Bounds on the magnetization of the Hubbard model on a chain with triangles and four sites per cell at n = 1

Spin-½ electrons move on an infinite one-dimensional lattice with sites A, B, C and D in each cell. Each cell's bonds, with the far end's cell offset in brackets, are of three types:
  α: A–B, C–D
  β: B–D, D–B(1)
  γ: B–B(1), D–D(1)
Coordination numbers are 1 for A and C, and 5 for B and D.

  H = −Σ_bonds t T_ij + Σ_sites U d_i,

with T_ij = Σ_σ (c†_iσ c_jσ + h.c.), n_i = n_i↑ + n_i↓ and d_i = n_i↑ n_i↓. Here t = 1 and U = 2. There is n = 1 electron per site. Let m be twice the total Sᶻ per site, and e(m) the lowest energy per site at that m. How large can m be in a ground state, with and without a field term −b m?

Bounds are rounded outwards (lower ones down, upper ones up), the lines' intercepts down and trial values Φ up. Percentages come from the printed numbers, and the percentage of saturation is rounded up.

Lower bounds come from Anderson's argument. In a symmetry-averaged state equivalent terms have equal means, so one cell of H − μ Σ n_i − 2bSᶻ has the same mean as any cluster operator h with the same total coefficient for each type of term. That mean is at least the lowest level of h over all particle numbers. The equivalent sites are A ~ C and B ~ D. The coefficients are optimized on the sites B0 C0 D0 B1, and then on B0 D0 A1 B1 D1 B2 D2, there with T_ij and S_i·S_j allowed on further pairs (S_i the spin at i), in 8 s a point. Sites are named by position, so B1 is site B of cell 1. Upper bounds are from matrix-product states of bond dimension up to 56. The gap between the two is given relative to the energy 0.945 that the lowest trial state gains over uncorrelated sites, filled at random so as to minimize just the on-site terms. These have energy 0.

At m = 1/4, with sites numbered from 1 as listed, the coefficients on four sites, at μ = 1.43 and b = 0.96, round to
  h = −2 T_23 − 2(T_13 + T_34)/2 − 2 T_14 + 4 d_2 + 3.77(d_1 + d_4)/2 + 0.23 d_3 − 2.86 n_2 − 2.5(n_1 + n_4)/2 − 0.36 n_3 − 3.84 Sᶻ_2 − 1.38(Sᶻ_1 + Sᶻ_4)/2 − 2.46 Sᶻ_3.
With 0, 1, 2, … electrons the lowest levels are about 0.00, −5.93, −9.82, −12.668, −12.674, −12.28, −10.84, −7.86, −3.44. The proved minimum gives e ≥ [−12.6743 + 1.43 × 4 + 0.96]/4 ≥ −1.499. A separate certificate, not shown, has less rounded coefficients, and its own minimum over all particle numbers gives −1.498.

At m = 5/6, the coefficients on four sites, at μ = 0.51 and b = 2.78, round to
  h = −2 T_23 − 2(T_13 + T_34)/2 − 2 T_14 + 4 d_2 + 3.68(d_1 + d_4)/2 + 0.32 d_3 − 1.02 n_2 − 1.31(n_1 + n_4)/2 + 0.29 n_3 − 11.12 Sᶻ_2 − 8.04(Sᶻ_1 + Sᶻ_4)/2 − 3.08 Sᶻ_3.
The levels are about 0.00, −7.33, −12.32, −13.11, −13.160, −13.157, −10.41, −5.21, 3.92. The proved minimum gives e ≥ [−13.1601 + 0.51 × 4 + 2.78 × 10/3]/4 ≥ −0.464.

The table's other lower bounds, including all those on 7 sites, come from separate certificates that are not shown. Unless stated otherwise, what follows uses the better lower bound in each row. Full polarization is m = 1. Each certificate holds at every m, as a line of slope b below e(m).
m | lower bound, 4 sites | lower bound, 7 sites | upper bound | gap | the better bound's line
0 | −1.652 | −1.017 | −0.945 | 7.6% | −1.017
1/4 | −1.498 | −1.009 | −0.874 | 14% | −1.055 + 0.184m
1/2 | −1.187 | −0.895 | −0.762 | 14% | −1.219 + 0.647m
2/3 | −0.927 | −0.743 | −0.639 | 11% | −1.615 + 1.308m
3/4 | −0.695 | −0.606 | −0.541 | 6.9% | −1.975 + 1.825m
5/6 | −0.464 | −0.438 | −0.394 | 4.7% | −2.626 + 2.625m
The fully polarized state is a single product state, with e(1) = 0 exactly.

Without a field, no line may lie above a trial energy at the ground state's m. Here the state with m = 0 reaches −0.945, so m ≤ (−0.945 + 1.219)/0.647 ≤ 0.43. That is 43% of saturation at most. By convexity and spin reversal e(0) is the minimum, so full polarization costs at least 0.000 + 0.945 = 0.945 and at most 0.000 + 1.017 = 1.017 per site. To beat the state with m = 5/6, saturation needs b ≥ (0.000 + 0.394)/(1/6) ≥ 2.364.

In a field, m minimizes e − bm. A line a + sm and a trial value Φ of e − bm then require a + (s − b)m ≤ Φ.
  At b = 0.5 the state with m = 1/2 reaches −1.012, so m ≤ (−1.012 + 1.975)/(1.825 − 0.5) ≤ 0.73.
  At b = 1 the state with m = 2/3 reaches −1.305, so m ≥ (−1.305 + 1.055)/(0.184 − 1) ≥ 0.30 and m ≤ (−1.305 + 1.975)/(1.825 − 1) ≤ 0.82.
  At b = 1.6 the state with m = 3/4 reaches −1.741, so m ≥ (−1.741 + 1.219)/(0.647 − 1.6) ≥ 0.54 and m ≤ (−1.741 + 2.626)/(2.625 − 1.6) ≤ 0.87.
  At b = 2.1 the state with m = 5/6 reaches −2.144, so m ≥ (−2.144 + 1.615)/(1.308 − 2.1) ≥ 0.66 and m ≤ (−2.144 + 2.626)/(2.625 − 2.1) ≤ 0.92.

Convexity also brackets the field that holds a given m between chords (lower limits under 0.01 are left out):
  m = 1/4: b ≤ (−0.639 + 1.009)/(5/12) ≤ 0.89
  m = 1/2: b ≥ (−0.895 + 0.945)/0.5 ≥ 0.10 and b ≤ (−0.541 + 0.895)/0.25 ≤ 1.42
  m = 2/3: b ≥ (−0.743 + 0.874)/(5/12) ≥ 0.31 and b ≤ (−0.394 + 0.743)/(1/6) ≤ 2.10
  m = 3/4: b ≥ (−0.606 + 0.762)/0.25 ≥ 0.62 and b ≤ (0.000 + 0.606)/0.25 ≤ 2.43
  m = 5/6: b ≥ (−0.438 + 0.541)/(1/12) ≥ 1.23 and b ≤ (0.000 + 0.438)/(1/6) ≤ 2.63